Ising model on the NbO net, with J₁, J₂, J₃, J₄, J₄′ and J₅

The infinite NbO net consists of the integer points (x, y, z) with one or two odd coordinates, with metric R² = x² + y² + z². Each site has a spin σ = ±1, and H = Σ J σᵢσⱼ, counting each pair once, with couplings labelled by symmetry class.

class | R² | example | pairs per site
1 | 1 | (1,0,0) to (1,1,0) | 2
2 | 2 | (1,0,0) to (0,1,0) | 4
3 | 3 | (1,1,0) to (0,0,1) | 4
4 | 4 | (0,1,0) to (2,1,0), a site at its midpoint | 2
4′ | 4 | (−1,0,0) to (1,0,0), no site at its midpoint | 1
5 | 5 | (−1,0,0) to (1,1,0) | 8

Bound the ground-state energy per site, E₀, for (J₁, J₂, J₃, J₄, J₄′, J₅) = (4, 2, −1, 1, 1, −1), (12, 9, 1, 13, 2, 1), (−6, 1, 1, 1, −1, 1), (12, 1, −1, 1, −3, −1) and (−12, 7, −2, 6, −4, 1).

With spatial averages C = ⟨σᵢσⱼ⟩, the energy per site is E = 2J₁C₁ + 4J₂C₂ + 4J₃C₃ + 2J₄C₄ + J₄′C₄′ + 8J₅C₅. An inequality that holds in every state of a small cluster can be averaged over all the cluster's symmetry images. That makes it a linear constraint on these moments in any configuration, periodic or not. Below, a, b, c, … are the values on a cluster's sites, in order, and brackets give the classes of their pairs. Each step adds a constraint that the last optimum violates, and minimizes E again. The steps were picked from a wider search, with the final certificate known.

For (4, 2, −1, 1, 1, −1), E = 8C₁ + 8C₂ − 4C₃ + 2C₄ + C₄′ − 8C₅. Term by term, E ≥ −31 at the moments (C₁, C₂, C₃, C₄, C₄′, C₅) = (−1, −1, 1, −1, −1, 1).
On the triangle a (0,1,0), b (0,0,1), c (2,1,1) [ab in class 2; ac, bc in 5], ⟨(a+b−c)²⟩ = 3 + 2C₂ − 4C₅ ≥ 1, as the sum is odd, so L₁ = 1 + C₂ − 2C₅ ≥ 0. It was −2 at the last optimum; now linear programming gives E ≥ −23 at (−1, −1, 1, −1, −1, 0).
On the right triangle a (1,0,0), b (0,1,0), c (1,1,0) [ac, bc in 1; ab in 2], (a+b+c)² ≥ 1 gives L₂ = 1 + 2C₁ + C₂ ≥ 0. It was −2; now E ≥ −15 at (−1, 1, 1, −1, −1, 1).
On (0,1,0), (2,1,0), (1,0,1) [ac, bc in 3; ab in 4], (a+b−c)² ≥ 1 gives L₃ = 1 − 2C₃ + C₄ ≥ 0. It was −2; now E ≥ −11 at (−1, 1, 1, 1, −1, 1).
On (−1,0,0), (1,0,0), (0,1,1) [ac, bc in 3; ab in 4′], (a+b−c)² ≥ 1 gives L₄ = 1 − 2C₃ + C₄′ ≥ 0. It was −2, but (−1, 1, 0, −1, −1, 1) still reaches −11.
On (0,1,0), (1,1,0), (2,1,0) [ab, bc in 1; ac in 4], (a+b+c)² ≥ 1 gives L₅ = 1 + 2C₁ + C₄ ≥ 0. It was −2, but (0, −1, 0, −1, −1, 0) still reaches −11.
On (−1,0,0), (1,0,0), (0,1,0) [ac, bc in 2; ab in 4′], (a+b+c)² ≥ 1 gives L₆ = 1 + 2C₂ + C₄′ ≥ 0. It was −2; now E ≥ −31/3 at (−1/3, −1/3, 1/3, −1/3, −1/3, 1/3).
On a (1,0,0), b (0,1,0), c (0,0,1), d (2,1,1), e (1,2,1) [ab, ac, bc, de in 2; ad, be in 3; ae, bd, cd, ce in 5], ⟨(a+b+c−d−e)²⟩ = 5 + 8C₂ − 4C₃ − 8C₅ ≥ 1, so L₇ = 1 + 2C₂ − C₃ − 2C₅ ≥ 0. It was −2/3; now E ≥ −9 at (−1, 1, 1, 1, 1, 1).
The certificate is E + 9 = 2L₁ + 2L₂ + L₄ + 2L₅ + 2L₇, in which no term is negative. From above, a search of periodic cells suggests σ = −1 only at (1,0,0), (0,1,0), (3,1,0), (1,2,0), (0,0,1), (2,0,1), (2,1,1), (1,2,1), (0,3,1), (0,1,2), (1,1,2), (1,0,3), with periods (2,2,2), (2,−2,2), (−2,2,2) (24-site cell). Per cell 36 of 48, 48 of 96, 48 of 96, 24 of 48, 24 of 24 and 48 of 192 pairs are antiparallel, and the moments are (−1/2, 0, 0, 0, −1, 1/2), so E₀ = −9.
Relative to the ordering energy (a uniformly random configuration’s energy minus this one’s), 9, the gap went 244%, 156%, 67%, 22%, 22%, 22%, 15%, 0, and dropping one constraint reopens it to 11% (L₁), 22% (L₂), 22% (L₄), 22% (L₅) or 15% (L₇). The simpler choice of σ = −1 only at (1,0,0), (1,1,0), (0,0,1), (0,1,1), (1,0,2), (0,1,3), with periods (2,2,0), (2,0,2), (0,2,2) (12-site cell) has moments (−1/3, −1/3, 2/3, 1/3, 1/3, −1/3), so the certificate's nonzero terms are L₁ = 4/3, L₅ = 2/3 and L₇ = 1/3, and it lies 2·(4/3) + 2·(2/3) + 2·(1/3) = 14/3 above the lower bound.

For (12, 9, 1, 13, 2, 1), E = 24C₁ + 36C₂ + 4C₃ + 26C₄ + 2C₄′ + 8C₅. With L₁ to L₇, E ≥ −72 at (0, −1, −1, −1, 1, −1).
On (1,0,0), (0,1,0), (2,1,0) [ab, ac in 2; bc in 4], (a+b+c)² ≥ 1 gives L₈ = 1 + 2C₂ + C₄ ≥ 0. It was −2; now E ≥ −124/3 at (−1/3, −1/3, −1, −1/3, −1/3, −1).
On (1,0,0), (−1,1,0), (1,2,0) [ac in 4; ab, bc in 5], (a+b+c)² ≥ 1 gives L₉ = 1 + C₄ + 2C₅ ≥ 0. It was −4/3; now E ≥ −36 at (−1/3, −1/3, −1, −1/3, −1/3, −1/3).
On the sites of L₃, (a+b+c)² ≥ 1 gives L₁₀ = 1 + 2C₃ + C₄ ≥ 0. It was −4/3; now E ≥ −100/3 at (−1/3, −1/3, −1/3, −1/3, −1/3, −1/3).
On the centred square a (1,0,0), b (0,1,0), c (1,1,0), d (2,1,0), e (1,2,0) [ac, bc, cd, ce in 1; ab, ad, be, de in 2; ae, bd in 4], ⟨(a+b+c+d+e)²⟩ = 5 + 8C₁ + 8C₂ + 4C₄ ≥ 1, so L₁₁ = 1 + 2C₁ + 2C₂ + C₄ ≥ 0. It was −2/3; now E ≥ −28 at (0, 0, 0, −1, −1, 0).
The certificate is E + 28 = 2L₆ + 4L₈ + 4L₉ + 2L₁₀ + 12L₁₁ + 4(1 + C₄). Take σ = −1 only at (1,0,0), (0,0,1), (1,0,1), (0,1,1), (0,1,2), (1,1,2), with periods (2,2,0), (2,0,2), (0,2,2) (12-site cell). Per cell 12 of 24, 24 of 48, 24 of 48, 24 of 24, 12 of 12 and 48 of 96 pairs are antiparallel, which matches the optimum, so E₀ = −28.
Relative to the ordering energy, 28, the gap went 157%, 48%, 29%, 19%, 0, and dropping one constraint reopens it to 14% (L₈), 29% (L₉), 14% (L₁₀) or 19% (L₁₁). Dropping just L₆ costs nothing. For general couplings the multipliers are J₄′ on L₆, 2J₂ − J₁ − J₄′ on L₈, 4J₅ on L₉, 2J₃ on L₁₀, J₁ on L₁₁ and 2J₄ + J₄′ − 2J₂ − 2J₃ − 4J₅ on (1 + C₄). Varying J₂ alone, the proof holds for 7 ≤ J₂ ≤ 11.

For (−6, 1, 1, 1, −1, 1), E = −12C₁ + 4C₂ + 4C₃ + 2C₄ − C₄′ + 8C₅. With L₁ to L₁₁, E ≥ −27 at (1, −1, −1, 1, 1, −1).
On the sites of L₂, (a+b−c)² ≥ 1 gives L₁₂ = 1 − 2C₁ + C₂ ≥ 0. It was −2; now E ≥ −19 at (1, 1, −1, 1, 1, −1).
On (−1,0,0), (1,0,0), (1,1,0) [bc in 1; ab in 4′; ac in 5], (a−b+c)² ≥ 1 gives L₁₃ = 1 − C₁ − C₄′ + C₅ ≥ 0. It was −2; now E ≥ −17 at (1, 1, −1, 1, −1, −1).
On the sites of L₄, (a+b+c)² ≥ 1 gives L₁₄ = 1 + 2C₃ + C₄′ ≥ 0. It was −2; now E ≥ −13 at (1, 1, 0, 1, −1, −1).
On (1,0,0), (1,2,0), (1,0,1) [ac in 1; ab in 4; bc in 5], (b+c−a)² ≥ 1 gives L₁₅ = 1 − C₁ − C₄ + C₅ ≥ 0. It was −2; now E ≥ −37/3 at (1, 1, −1/3, −1/3, −1/3, −1/3).
On the sites of L₅, (a−b+c)² ≥ 1 gives L₁₆ = 1 − 2C₁ + C₄ ≥ 0. It was −4/3; now E ≥ −12 at (1/2, 0, −1/2, 0, 0, −1/2).
On a (1,0,0), b (0,1,0), c (1,1,0), d (2,1,0), e (1,1,2) [ac, bc, cd in 1; ab, ad in 2; bd in 4; ce in 4′; ae, be, de in 5], ⟨(a+b−c+d+e)²⟩ = 5 − 6C₁ + 4C₂ + 2C₄ − 2C₄′ + 6C₅ ≥ 1, so L₁₇ = 2 − 3C₁ + 2C₂ + C₄ − C₄′ + 3C₅ ≥ 0. It was −1; now E ≥ −51/5 at (3/5, 1/5, −3/5, 1/5, 1/5, −1/5).
On a (0,0,−1), b (0,−1,0), c (1,0,0), d (1,1,0), e (1,0,1) [cd, ce in 1; ab, ac, bc, de in 2; ad, be in 3; ae, bd in 5], ⟨(a+b−c+d+e)²⟩ = 5 − 4C₁ + 4C₃ + 4C₅ ≥ 1, so L₁₈ = 1 − C₁ + C₃ + C₅ ≥ 0. It was −2/5; now E ≥ −9 at (1/2, 0, 0, 0, −1, −1/2).
The certificate is E + 9 = L₁₂ + (1/2)L₁₄ + (1/2)L₁₅ + L₁₆ + (3/2)L₁₇ + 3L₁₈. Take σ = −1 only at (1,0,0), (0,1,0), (1,1,0), (1,2,0), (1,3,0), (0,0,1), (1,0,1), (2,0,1), (3,0,1), (0,1,1), (0,1,2), (0,1,3), with periods (2,2,2), (2,−2,2), (−2,2,2) (24-site cell). Per cell 12 of 48, 48 of 96, 48 of 96, 24 of 48, 24 of 24 and 144 of 192 pairs are antiparallel, which matches the optimum, so E₀ = −9.
Relative to the ordering energy, 9, the gap went 200%, 111%, 89%, 44%, 37%, 33%, 13%, 0, and dropping one constraint reopens it to 11% (L₁₂), 11% (L₁₆), 15% (L₁₇) or 13% (L₁₈). Dropping just L₁₄ or L₁₅ costs nothing. As C₂ = (1/2)L₁₂ + (1/4)L₁₄ − (1/4)L₁₅ − (1/2)L₁₆ + (1/4)L₁₇ − (1/2)L₁₈, any configuration within ε of E₀ has −(1/2)ε ≤ C₂ ≤ (1/2)ε.

For (12, 1, −1, 1, −3, −1), E = 24C₁ + 4C₂ − 4C₃ + 2C₄ − 3C₄′ − 8C₅. With L₁ to L₁₈, E ≥ −33 at (−1, 1, 1, 1, 1, 1).
On (−1,0,0), (0,1,0), (1,1,0) [bc in 1; ab in 2; ac in 5], (b+c−a)² ≥ 1 gives L₁₉ = 1 + C₁ − C₂ − C₅ ≥ 0. It was −2; now E ≥ −185/9 at (−5/9, 1/9, 5/9, 1/9, 1, 1/3).
On the sites of L₁₃, (b+c−a)² ≥ 1 gives L₂₀ = 1 + C₁ − C₄′ − C₅ ≥ 0. It was −8/9; now E ≥ −161/9 at (−5/9, 1/9, 5/9, 1/9, 1/9, 1/3).
On (1,0,0), (1,1,0), (0,0,1) [ab in 1; ac in 2; bc in 3], (a+b−c)² ≥ 1 gives L₂₁ = 1 + C₁ − C₂ − C₃ ≥ 0. It was −2/9; now E ≥ −225/13 at (−7/13, 1/13, 5/13, 1/13, 1/13, 5/13).
On a (1,0,0), b (0,1,0), c (1,1,0), d (2,1,0), e (1,2,0), f (1,1,2) [ac, bc, cd, ce in 1; ab, ad, be, de in 2; ae, bd in 4; cf in 4′; af, bf, df, ef in 5], ⟨(a+b+2c+d+e−f)²⟩ = 9 + 16C₁ + 8C₂ + 4C₄ − 4C₄′ − 8C₅ ≥ 1, so L₂₂ = 2 + 4C₁ + 2C₂ + C₄ − C₄′ − 2C₅ ≥ 0. It was −10/13; now E ≥ −205/13 at (−7/13, 1/13, 5/13, 11/13, 1/13, 5/13).
On the sites of L₁₅, (a−b+c)² ≥ 1 gives L₂₃ = 1 + C₁ − C₄ − C₅ ≥ 0. It was −10/13; now E ≥ −15 at (−2/3, 1/3, 0, 1/3, 1/3, 0).
The certificate is E + 15 = 3L₂ + L₁₉ + 4L₂₁ + 3L₂₂ + L₂₃. Take σ = −1 only where 2x + 2y + z ≡ 0, 1 mod 4 (12-site cell). Per cell 20 of 24, 16 of 48, 24 of 48, 8 of 24, 4 of 12 and 48 of 96 pairs are antiparallel, which matches the optimum, so E₀ = −15.
Relative to the ordering energy, 15, the gap went 120%, 37%, 19%, 15%, 5.1%, 0, and dropping one constraint reopens it to 13% (L₂), 18% (L₂₁), 15% (L₂₂) or 5.1% (L₂₃). Dropping just L₁₉ costs nothing. For general couplings the multipliers are (4J₁ − 4J₂ + 12J₃ − 2J₄ − J₄′ + 24J₅)/3 on L₂, (2J₁ − 8J₂ + 12J₃ + 2J₄ + J₄′)/3 on L₁₉, (J₁ − 4J₂ + 6J₃ − 2J₄ − 4J₄′ + 12J₅)/3 on L₂₀, −4J₃ on L₂₁, (4J₂ + 2J₄ + J₄′ − J₁ − 6J₃ − 12J₅)/3 on L₂₂ and (4J₂ + J₄′ − J₁ − 6J₃ − 4J₄ − 12J₅)/3 on L₂₃. Varying J₂ alone, the proof holds for 1/4 ≤ J₂ ≤ 1.

For (−12, 7, −2, 6, −4, 1), E = −24C₁ + 28C₂ − 8C₃ + 12C₄ − 4C₄′ + 8C₅. With L₁ to L₂₃, E ≥ −24 at (1/3, −1/3, 1/3, −1/3, 0, 0).
On the sites of L₁₁, ⟨(a+b−c+d+e)²⟩ = 5 − 8C₁ + 8C₂ + 4C₄ ≥ 1, so L₂₄ = 1 − 2C₁ + 2C₂ + C₄ ≥ 0. It was −2/3; now E ≥ −276/13 at (0, −7/13, 7/13, 1/13, 1/13, −4/13).
On (1,0,0), (0,1,0), (0,0,1) [all pairs in class 2], (a+b+c)² ≥ 1 gives L₂₅ = 1 + 3C₂ ≥ 0. It was −8/13; now E ≥ −556/27 at (8/27, −1/3, 17/27, 7/27, 7/27, −4/27).
On a (1,0,0), b (0,1,0), c (2,1,0), d (1,2,0), e (1,0,1) [ae in 1; ab, ac, bd, cd in 2; be, ce in 3; ad, bc in 4; de in 5], ⟨(a+b+c+d−e)²⟩ = 5 − 2C₁ + 8C₂ − 4C₃ + 4C₄ − 2C₅ ≥ 1, so L₂₆ = 2 − C₁ + 4C₂ − 2C₃ + 2C₄ − C₅ ≥ 0. It was −2/9; now E ≥ −20 at (2/5, −1/5, 3/5, 1/5, 3/5, 0).
On a (1,0,0), b (0,1,0), c (1,1,0), d (2,1,0), e (1,2,0), f (1,0,1), g (0,1,1) [ac, af, bc, bg, cd, ce in 1; ab, ad, be, cf, cg, de, fg in 2; ag, bf, df, eg in 3; ae, bd in 4; dg, ef in 5], ⟨(a+b−c+d+e−f−g)²⟩ = 7 − 12C₁ + 14C₂ − 8C₃ + 4C₄ − 4C₅ ≥ 1, so L₂₇ = 3 − 6C₁ + 7C₂ − 4C₃ + 2C₄ − 2C₅ ≥ 0. It was −14/5; now E ≥ −52/3 at (0, −1/3, 1/6, −1/3, 0, −1/3).
The certificate is E + 52/3 = (2/3)L₁₁ + 4L₁₇ + 2L₂₄ + (4/3)L₂₆ + (4/3)L₂₇. Take σ = −1 only at (0,1,0), (0,3,0), (1,3,0), (0,0,1), (1,0,1), (1,2,1), (1,0,2), (1,2,2), (1,3,2), (0,0,3), (0,1,3), (0,3,3), with periods (2,2,0), (2,−2,0), (0,0,4) (24-site cell). Per cell 24 of 48, 64 of 96, 48 of 96, 32 of 48, 0 of 24 and 96 of 192 pairs are antiparallel, and the moments are (0, −1/3, 0, −1/3, 1, 0), so E₀ = −52/3.
Relative to the ordering energy, 52/3, the gap went 38%, 22%, 19%, 15%, 0, and dropping one constraint reopens it to 15% (L₁₇), 2.2% (L₂₄), 2.2% (L₂₆) or 15% (L₂₇). Dropping just L₁₁ costs nothing. The simpler choice of σ = −1 only at (1,0,0), (0,1,0), (1,1,0), (0,0,1), (1,0,1), (0,1,1), with periods (1,1,1), (−1,3,−1), (−1,−1,3) (12-site cell) has moments (0, 0, 0, −1, 1, 0), so the certificate's nonzero term is L₂₇ = 1, and it lies (4/3)·1 = 4/3 above the lower bound.

The searches whose results were kept took 0.1 s, with candidate clusters and inequalities already listed.